Bottom of the lowest band, from local energies, in a monoclinic lattice with space group Pm

A particle in the infinite continuum has H = −∇² + V, where

V = −0.1 C₁ − 0.1 C₂ + 0.1 C₃ − 0.1 C₄
C₁ = cos x
C₂ = sin x
C₃ = cos z
C₄ = sin x cos y

The coordinates are the phases bᵢ·r of the cell's reciprocal basis, so ∇² = ∂x² + 0.5∂x∂z + 1.25∂y² + 1.5∂z², with energies in units of ħ²b₁²/2m. Reciprocal vectors G = (h, j, l) have integer entries, and |G|² = h² + 0.5hl + 1.25j² + 1.5l². Bound the least energy E₀, which is measured from V's mean.

Bounds are rounded outwards (lower ones down, upper ones up). Percentages come from the printed numbers.

Term by term V ≥ −(0.1×1 + 0.1×1 + 0.1×1 + 0.1×1) = −0.4, and subdividing the cell proves V ≥ v = −0.324. To improve on E₀ ≥ −0.324, write H = (∇ + ∇S)†·(∇ + ∇S) + ε, with S real and periodic. Here ε = V + ∇²S − |∇S|² is the local energy of exp(−S). The first term is nonnegative and annihilates exp(−S), so min ε ≤ E₀ ≤ max ε (Barta).

Build S from C₁, C₂, C₃ and C₄. Each symmetrized wave C below has −∇²C = tC, so its coefficient in ∇Cᵢ·∇Cⱼ is that in CᵢCⱼ times (tᵢ + tⱼ − t)/2.

wave | t | size at most
C₁ | 1 | 1
C₂ | 1 | 1
C₃ | 1.5 | 1
C₄ | 2.25 | 1
C₅ = cos y | 1.25 | 1
C₆ = cos(x − z) | 2 | 1
C₇ = sin(x − z) | 2 | 1
C₈ = cos(x + z) | 3 | 1
C₉ = sin(x + z) | 3 | 1
C₁₀ = sin(x − z) cos y | 3.25 | 1
C₁₁ = cos 2x | 4 | 1
C₁₂ = sin 2x | 4 | 1
C₁₃ = sin(x + z) cos y | 4.25 | 1
C₁₄ = cos 2y | 5 | 1
C₁₅ = cos 2x cos y | 5.25 | 1
C₁₆ = sin 2x cos y | 5.25 | 1
C₁₇ = cos 2z | 6 | 1
C₁₈ = cos 2x cos 2y | 9 | 1

C₁² = 1/2 + (1/2) C₁₁, so |∇C₁|² = 1/2 − (1/2) C₁₁
C₁C₂ = (1/2) C₁₂, so ∇C₁·∇C₂ = −(1/2) C₁₂
C₁C₃ = (1/2) C₆ + (1/2) C₈, so ∇C₁·∇C₃ = (1/8) C₆ − (1/8) C₈
C₁C₄ = (1/2) C₁₆, so ∇C₁·∇C₄ = −(1/2) C₁₆
C₂² = 1/2 − (1/2) C₁₁, so |∇C₂|² = 1/2 + (1/2) C₁₁
C₂C₃ = (1/2) C₇ + (1/2) C₉, so ∇C₂·∇C₃ = (1/8) C₇ − (1/8) C₉
C₂C₄ = (1/2) C₅ − (1/2) C₁₅, so ∇C₂·∇C₄ = (1/2) C₅ + (1/2) C₁₅
C₃² = 1/2 + (1/2) C₁₇, so |∇C₃|² = 3/4 − (3/4) C₁₇
C₃C₄ = (1/2) C₁₀ + (1/2) C₁₃, so ∇C₃·∇C₄ = (1/8) C₁₀ − (1/8) C₁₃
C₄² = 1/4 − (1/4) C₁₁ + (1/4) C₁₄ − (1/4) C₁₈, so |∇C₄|² = 9/16 − (1/16) C₁₁ − (1/16) C₁₄ + (9/16) C₁₈

For S = s₁C₁ + s₂C₂ + s₃C₃ + s₄C₄, ε has mean −0.5 s₁² − 0.5 s₂² − 0.75 s₃² − 0.5625 s₄², and its terms include C₁ times −0.1 − s₁, C₂ times −0.1 − s₂, C₃ times 0.1 − 1.5 s₃ and C₄ times −0.1 − 2.25 s₄.

The coefficients −0.1, −0.1, 1/15 and −2/45 would make ∇²S cancel V. Tuned for a term-by-term estimate, S = −0.1 C₁ − 0.1 C₂ + 0.067 C₃ − 0.044 C₄ gives
ε = −0.01445575 − 0.0005 C₃ − 0.001 C₄ − 0.0044 C₅ + 0.001675 C₆ + 0.001675 C₇ − 0.001675 C₈ − 0.001675 C₉ + 0.000737 C₁₀ + 0.000121 C₁₁ + 0.01 C₁₂ − 0.000737 C₁₃ + 0.000121 C₁₄ − 0.0044 C₁₅ + 0.0044 C₁₆ + 0.00336675 C₁₇ − 0.001089 C₁₈.
The waves add up to at most 0.03758 in size, so E₀ ≥ −0.0521.

Tuned for the true minimum, S = −0.091 C₁ − 0.084 C₂ + 0.065 C₃ − 0.046 C₄ gives
ε = −0.0120275 − 0.009 C₁ − 0.016 C₂ + 0.0025 C₃ + 0.0035 C₄ − 0.003864 C₅ + 0.00147875 C₆ + 0.001365 C₇ − 0.00147875 C₈ − 0.001365 C₉ + 0.0007475 C₁₀ + 0.00074475 C₁₁ + 0.007644 C₁₂ − 0.0007475 C₁₃ + 0.00013225 C₁₄ − 0.003864 C₁₅ + 0.004186 C₁₆ + 0.00316875 C₁₇ − 0.00119025 C₁₈.
At (π/2, π, 3π/2), ε ≈ −0.0371, and subdivision proves −0.0392 ≤ ε ≤ 0.022 everywhere.

Since min ε is concave in S, it can be maximized numerically, and then proved by subdivision. The listed waves join S in order of their terms' sizes in the last ε above. The shortfall is measured from the upper end of −0.0143637 ≤ E₀ ≤ −0.0143636, which Ritz's method and a Schur complement give in 563 fully symmetric functions (the ground state is positive, so it has that symmetry).

waves in S | rounded coefficients of C₁, C₂, C₃, C₄ | E₀ ≥ | relative shortfall | time
C₁, C₂, C₃ and C₄ | −0.092, −0.084, 0.065, −0.046 | −0.0390 | 172% | 0.1 s
+ C₁₂, C₁₆ | −0.098, −0.092, 0.065, −0.046 | −0.0308 | 114% | 0.2 s
+ C₅, C₁₅, C₁₇ | −0.098, −0.098, 0.067, −0.045 | −0.0188 | 31% | 0.2 s
+ C₆, C₇, C₈, C₉, C₁₈ | −0.099, −0.099, 0.066, −0.044 | −0.0162 | 13% | 0.3 s
+ C₁₀, C₁₁, C₁₃, C₁₄ | −0.099, −0.100, 0.067, −0.044 | −0.0155 | 7.9% | 0.3 s
+ 18 more from the previous row's ε | −0.099, −0.100, 0.067, −0.044 | −0.01465 | 2.0% | 1.1 s

Second-order perturbation theory gives −0.1²×(1/2)/1 − 0.1²×(1/2)/1 − 0.1²×(1/2)/1.5 − 0.1²×(1/4)/2.25 ≈ −0.014444, which is provably too low, by about 0.56% of |E₀|.

Scale V by λ, and compare the first row's bound and relative shortfall with those of the Schur complement on the 10 functions of least t, which lowers λV among the rest to a floor proved afresh for each λ. Barta's bounds use the unrounded coefficients.

λ | E₀ at most | floor of λV | rounded coefficients in S | Barta | Schur
0.25 | −0.0009024575 | −0.081 | −0.025, −0.024, 0.017, −0.011 | −0.002672 (196%) | −0.0009024619 (0.00049%)
1 | −0.0143636 | −0.324 | −0.092, −0.084, 0.065, −0.046 | −0.0390 (172%) | −0.0143682 (0.032%)
4 | −0.2140 | −1.3 | −0.26, −0.21, 0.22, −0.17 | −0.413 (93%) | −0.2186 (2.1%)
16 | −2.24 | −5.18 | −0.56, −0.40, 0.54, −0.51 | −2.89 (29%) | −3.30 (47%)

Barta's bound is the higher only at λ = 16.